Electron capture from hydrogen (n = 3) into O⁷⁺ (n = 16)

An electron in ℝ³ has H = −½Δ − 8/r_A − 1/r_B in atomic units, with A and B fixed R apart. In ξ = (r_A+r_B)/R and η = (r_B−r_A)/R, the level 16tπ of OH⁸⁺ has axial angular momentum m = 1, one node in ξ and 13 nodes in η, and 17uπ has one more in η (the names are those of the united atom). How close do their energies E come for 70 ≤ R ≤ 100?

Bounds are rounded outwards (lower ones down, upper ones up). Percentages and the tables' bounds on the gap come from the printed numbers.

A's n = 16 parabolic state with n₁ = 1, n₂ = 13 has E ≈ −1/8 − 1/R − 36/R² − 1218/R³, and B's n = 3 state with n₂ = 0 has E ≈ −1/18 − 8/R + 36/R² + 72/R³. To order 1/R these uncertified curves meet at 7/(5/72) = 101, and with all their terms at 86.3. Their combinations have 13 + 0 = 13 or 14 nodes in η.

With E = −2p²/R², 2r_Ar_B(H−E) is the sum of X = −∂(ξ²−1)∂ + 1/(ξ²−1) + p²(ξ²−1) − 9Rξ on ξ > 1 and Y = −∂(1−η²)∂ + 1/(1−η²) + p²(1−η²) − 7Rη on |η| < 1. Both levels use X's second eigenvalue α, with Y's 14th or 15th β. Those never coincide, so 16tπ and 17uπ can't cross. As α + β grows with p and vanishes at a level, the level is above a trial energy exactly when α + β > 0 there. On Laguerre and Legendre series, X and Y are diagonal plus a sum of squares. Dropping the squares beyond a cut gives exact floors under α and β, and zeroing the coefficients beyond it gives ceilings.
At R = 85.44 and p = 23, 16tπ has α ≤ −654.26 and β ≤ 654.02, so α + β ≤ −0.24, and 17uπ has α ≥ −654.27 and β ≥ 654.35, so α + β ≥ 0.08. In Y, 529.0(1−η²) − 598.1η crests at η = −0.57 with the value 698.1, 44.1 above 16tπ's β ≈ 654.0, so the electron has to tunnel from B to A.

At 85.44, cuts at N Laguerre and L Legendre terms give:
N | L | 16tπ | 17uπ | apart by at least | time
4 | 29 | [−0.230, −0.144] | [−0.222, −0.134] | overlap | 30 ms
4 | 32 | [−0.183, −0.144] | [−0.163, −0.140] | overlap | 30 ms
5 | 35 | [−0.1477, −0.1449] | [−0.1452, −0.1439] | overlap | 30 ms
5 | 38 | [−0.14532, −0.14499] | [−0.14516, −0.14484] | overlap | 40 ms
6 | 41 | [−0.145033, −0.145025] | [−0.144896, −0.144888] | 0.000129 | 40 ms
7 | 45 | [−0.145027, −0.145026] | [−0.144890, −0.144889] | 0.000136 | 40 ms

From 70 to 100 the two trade places. The last column has each one's probability (uncertified) of being on B's side of the crest in Y's potential.
R | 16tπ | 17uπ | gap ≤ | on B
70 | [−0.1641, −0.1640] | [−0.1545, −0.1544] | 0.0097 | 0.96, 0.10
85 | [−0.14543, −0.14542] | [−0.14513, −0.14512] | 0.00031 | 0.93, 0.07
85.3 | [−0.14514, −0.14513] | [−0.14498, −0.14497] | 0.00017 | 0.73, 0.27
85.44 | [−0.1450267, −0.1450266] | [−0.1448896, −0.1448895] | 0.000138 | 0.47, 0.53
85.6 | [−0.14493, −0.14492] | [−0.14476, −0.14475] | 0.00018 | 0.19, 0.81
85.9 | [−0.14479, −0.14478] | [−0.14448, −0.14447] | 0.00032 | 0.04, 0.96
100 | [−0.1405, −0.1404] | [−0.1324, −0.1323] | 0.0082 | <0.01, >0.99

A table says nothing between its rows, but the product RE falls as R grows, by the virial theorem. So on a stretch [x, y] the gap is at least (y × 17uπ's floor at y − x × 16tπ's ceiling at x)/y. For instance,
on [94.5, 100], (94.5×0.1418 − 100×0.1324)/100 ≥ 0.00160;
on [91.2, 94.5], (91.2×0.1428 − 94.5×0.1367)/94.5 ≥ 0.00111;
on [89.1, 91.2], (89.1×0.1435 − 91.2×0.1395)/91.2 ≥ 0.000695;
on [85.473, 85.521], (85.473×0.145004 − 85.521×0.144828)/85.521 ≥ 9.46×10⁻⁵;
on [85.428, 85.473], (85.428×0.145035 − 85.473×0.144866)/85.473 ≥ 9.26×10⁻⁵;
on [85.382, 85.428], (85.382×0.145069 − 85.428×0.144899)/85.428 ≥ 9.18×10⁻⁵;
on [74.2, 78.6], (74.2×0.158 − 78.6×0.1483)/78.6 ≥ 0.000855;
on [70, 74.2], (70×0.164 − 74.2×0.1511)/74.2 ≥ 0.00361.
27 stretches prove a gap of at least 8.00×10⁻⁵, 46 stretches (2.5 s) prove 0.000125, and 90 stretches (5.0 s) prove 0.000135. So the least gap is in [0.000135, 0.000138], which fixes it to 2.2%; its top end is 0.25% of hydrogen's n = 3 binding energy.

The slopes of the two series differ by 7/R² − 144/R³ − 3870/R⁴ = 0.000656 at R = 85.4. With that, Landau–Zener theory (no bound) gives even odds of capture in one passage at the radial speed π(0.000138)²/(2 ln 2 × 0.000656) = 6.6×10⁻⁵.